A ground-state bootstrap for the XY chain in a transverse field

Each site n ∈ ℤ has a spin ½, with Pauli matrices Xₙ, Yₙ, Zₙ, and

H = Σₙ [−XₙXₙ₊₁ − 0.75 YₙYₙ₊₁ − Zₙ].

Without a trial state, bound ⟨Zₙ⟩ and the energy per site, e, in every translation-invariant ground state.

Bounds are rounded outwards (lower ones down, upper ones up). Widths and percentages come from the printed bounds.

A ground state is stationary and no local operator A can lower its energy, so ⟨[H, A]⟩ = 0 and ⟨A†[H, A]⟩ ≥ 0. Here

[H, Xₙ] = 2i(−Yₙ + 0.75Yₙ₋₁Zₙ + 0.75ZₙYₙ₊₁),
[H, Yₙ] = 2i(Xₙ − Xₙ₋₁Zₙ − ZₙXₙ₊₁),
[H, Zₙ] = 2i(Xₙ₋₁Yₙ − 0.75Yₙ₋₁Xₙ − 0.75XₙYₙ₊₁ + YₙXₙ₊₁).

A semidefinite program over locally translation-invariant density matrices on three spins gives only ⟨Zₙ⟩ ≥ −1. Each line adds one equation, or the real part of one inequality, rescaled and with its strings translated to the origin. It was picked for its gain and brevity, from up to 12 violated ones tried at that step. Its value at the previous optimum and the program's new bound follow. Any last steps that gained almost nothing are left out.
- A = X₁X₂ + iX₁Y₂ + iY₁X₂: ⟨20Z₁ + 5X₁X₂ + 5Y₁Y₂ − 8Z₁Z₂ − 3Y₁Y₂Z₃ − 3Z₁Y₂Y₃⟩ ≥ 8 (was −28.00), and now ⟨Zₙ⟩ ≥ −0.299.
- A = X₁ + 2X₂ + 2iY₂: ⟨25Z₁ + 12X₁X₂ + 11Y₁Y₂ − 6Z₁Z₂ + 4X₁Z₂X₃ + 3Y₁Z₂Y₃⟩ ≥ 16 (was 5.60), and now ⟨Zₙ⟩ ≥ −0.088.

Starting afresh from ⟨Zₙ⟩ ≤ 1:
- A = X₁Y₂: ⟨Z₁ − 4X₁X₂ + 4Y₁Y₂ + 4X₁Z₂X₃ − 3Y₁Z₂Y₃⟩ = 0 (was 1.00), and now ⟨Zₙ⟩ ≤ 0.996.

Starting afresh from e ≤ 1.509:
- A = 2Z₂ − X₁X₂ − 2iX₁Y₂: ⟨21Z₁ + 36X₁X₂ + 23Y₁Y₂ + 4Z₁Z₂ − 16X₁X₃ + 4X₁Z₂X₃ − 6Y₁Y₂Z₃ + 3Y₁Z₂Y₃⟩ ≥ 24 (was −68.94), and now e ≤ −0.137.
- A = Y₁X₂ + 2iY₁Y₂ − iZ₁Z₂: ⟨41Z₁ + 44X₁X₂ + 16Y₁Y₂ − 16Z₁Z₂ + 32X₁X₃ − 16X₁X₂Z₃ − 4X₁Z₂X₃ + 3Y₁Z₂Y₃⟩ ≥ 16 (was −28.92), and now e ≤ −0.435.
- A = X₁ + iY₁: ⟨4Z₁ + 4X₁X₂ + 3Y₁Y₂⟩ ≥ 4 (was 1.74), and now e ≤ −0.999.

The state may be averaged over complex conjugation and over the Pauli strings that commute with H, which settles many equations. With the remaining ones that fit the window (for single strings A within it), and the inequalities of all A on k adjacent spins, the bounds are as follows. Widths are those of e, relative to the estimate |e| ≈ 1.33012 from the trial state below.

spins | k | equations | ⟨Zₙ⟩ | e | width / |e| | time
3 | 2 | 2 | 0.026 to 0.996 | −1.509 to −1.005 | 38% | 0.08 s
4 | 3 | 10 | 0.185 to 0.717 | −1.391 to −1.075 | 24% | 0.3 s
5 | 3 | 44 | 0.202 to 0.714 | −1.360 to −1.078 | 21% | 0.6 s
6 | 3 | 184 | 0.258 to 0.712 | −1.360 to −1.081 | 21% | 9 s

A matrix-product state of bond dimension 32 has ⟨Zₙ⟩ = 0.3790 and proves e ≤ −1.33012. On six spins:

conditions | ⟨Zₙ⟩
equations only | −0.981 to 0.981
equations, k = 1 | −0.096 to 0.981
equations, k = 2 | 0.222 to 0.977
equations, k = 3 | 0.258 to 0.712
e ≤ −1.33012 only | 0.234 to 0.496
equations, k = 3, e ≤ −1.33012 | 0.266 to 0.476

The interval from commutators, of width 0.454, is 1.7 times wider than the one from the trial energy, of width 0.262. On six spins positivity alone gives e ≥ −1.360, and commutators add nothing to these digits. Without a trial state, the best bounds are 0.258 ≤ ⟨Zₙ⟩ ≤ 0.712 and −1.360 ≤ e ≤ −1.081. They come from the first table's row for six spins. The programs' certificates are not printed.